A sum of squares for two coupled anharmonic coordinates

(a) A particle in two dimensions has H = −∇² + V with V = y⁴/2 + x² − 2xy + y²/2 (ħ²/2m = 1). E₀ is its lowest energy. Enclose E₀ between a sum of squares and a Gaussian.
(b) As in (a), with V = y⁴/2 + x² − 2xy + y².
(c) As in (a), with V = y⁴/2 + x² − 2xy + 9y².

Bounds are rounded outwards (lower ones down, upper ones up). Gaps and percentages come from the rounded numbers as printed.

(a) For any real vector field W, H = ΣAᵢ†Aᵢ + U with Aᵢ = ∂ᵢ + Wᵢ and U = V + div W − |W|². So E₀ ≥ min U.

W = (x/2, y/2) has div W = 1 and |W|² = x²/4 + y²/4, so
  U = y⁴/2 + 3x²/4 − 2xy + y²/4 + 1
    = (1/2)(y² − 13/12)² + (3/4)(x − 4y/3)² + 119/288
and E₀ ≥ 119/288 > 0.413.

W = (5x/6 − 8y/15, y − 8x/15) has div W = 11/6 and |W|² = 881x²/900 − 88xy/45 + 289y²/225, so
  U = y⁴/2 + 19x²/900 − 2xy/45 − 353y²/450 + 11/6
    = (1/2)(y² − 73/90)² + (19/900)(x − 20y/19)² + 14y²/4275 + 24371/16200
and E₀ ≥ 24371/16200 > 1.504.

Upper bound. Let ψ² be Gaussian with covariance C = [[α, κ], [κ, β]] and mean 0, so that its kinetic energy is tr C⁻¹/4. Here ⟨V⟩ = 3β²/2 + α − 2κ + β/2. With α = 3/4, β = 1/2 and κ = 1/4, E₀ ≤ (2/5 + 3/5) + (3/8 + 3/4 − 1/2 + 1/4) = 15/8 = 1.875.

So 1.504 ≤ E₀ ≤ 1.875, a gap of 19% of the zero-point energy (1.96). Numerically (uncertified) E₀ ≈ 1.8393. On the same scale the lower bounds 0.413 and 1.504 miss it by 73% and 17%, and the upper by 1.8%.

(b) W = (x/2, y/2) has div W = 1 and |W|² = x²/4 + y²/4, so
  U = y⁴/2 + 3x²/4 − 2xy + 3y²/4 + 1
    = (1/2)(y² − 7/12)² + (3/4)(x − 4y/3)² + 239/288
and E₀ ≥ 239/288 > 0.829.

W = (7x/8 − 19y/40, 6y/5 − 19x/40) has div W = 83/40 and |W|² = 793x²/800 − 1577xy/800 + 533y²/320, so
  U = y⁴/2 + 7x²/800 − 23xy/800 − 213y²/320 + 83/40
    = (1/2)(y² − 45/64)² + (7/800)(x − 23y/14)² + 311y²/22400 + 74867/40960
and E₀ ≥ 74867/40960 > 1.827.

Upper bound. Here ⟨V⟩ = 3β²/2 + α − 2κ + β. With α = 3/5, β = 2/5 and κ = 1/5, E₀ ≤ (1/2 + 3/4) + (6/25 + 3/5 − 2/5 + 2/5) = 209/100 = 2.09.

So 1.827 ≤ E₀ ≤ 2.090, a gap of 13% of the zero-point energy. Numerically (uncertified) E₀ ≈ 2.0690. On the same scale the lower bounds 0.829 and 1.827 miss it by 60% and 12%, and the upper by 1.0%.

(c) W = (5x/6, 5y/6) has div W = 5/3 and |W|² = 25x²/36 + 25y²/36, so
  U = y⁴/2 + 11x²/36 − 2xy + 299y²/36 + 5/3
    = (1/2)(y² + 11/36)² + (11/36)(x − 36y/11)² + 52y²/11 + 4199/2592
and E₀ ≥ 4199/2592 > 1.619.

W = (2x/3, 8y/3) has div W = 10/3 and |W|² = 4x²/9 + 64y²/9, so
  U = y⁴/2 + 5x²/9 − 2xy + 17y²/9 + 10/3
    = y⁴/2 + (5/9)(x − 9y/5)² + 4y²/45 + 10/3
and E₀ ≥ 10/3 > 3.333.

Upper bound. Here ⟨V⟩ = 3β²/2 + α − 2κ + 9β. With α = 1/2, β = 1/6 and κ = 1/30, E₀ ≤ (75/148 + 225/148) + (1/24 + 1/2 − 1/15 + 3/2) = 5923/1480 < 4.003.

So 3.333 ≤ E₀ ≤ 4.003, a gap of 17% of the zero-point energy. Numerically (uncertified) E₀ ≈ 3.9993. On the same scale the lower bounds 1.619 and 3.333 miss it by 60% and 17%, and the upper by 0.093%.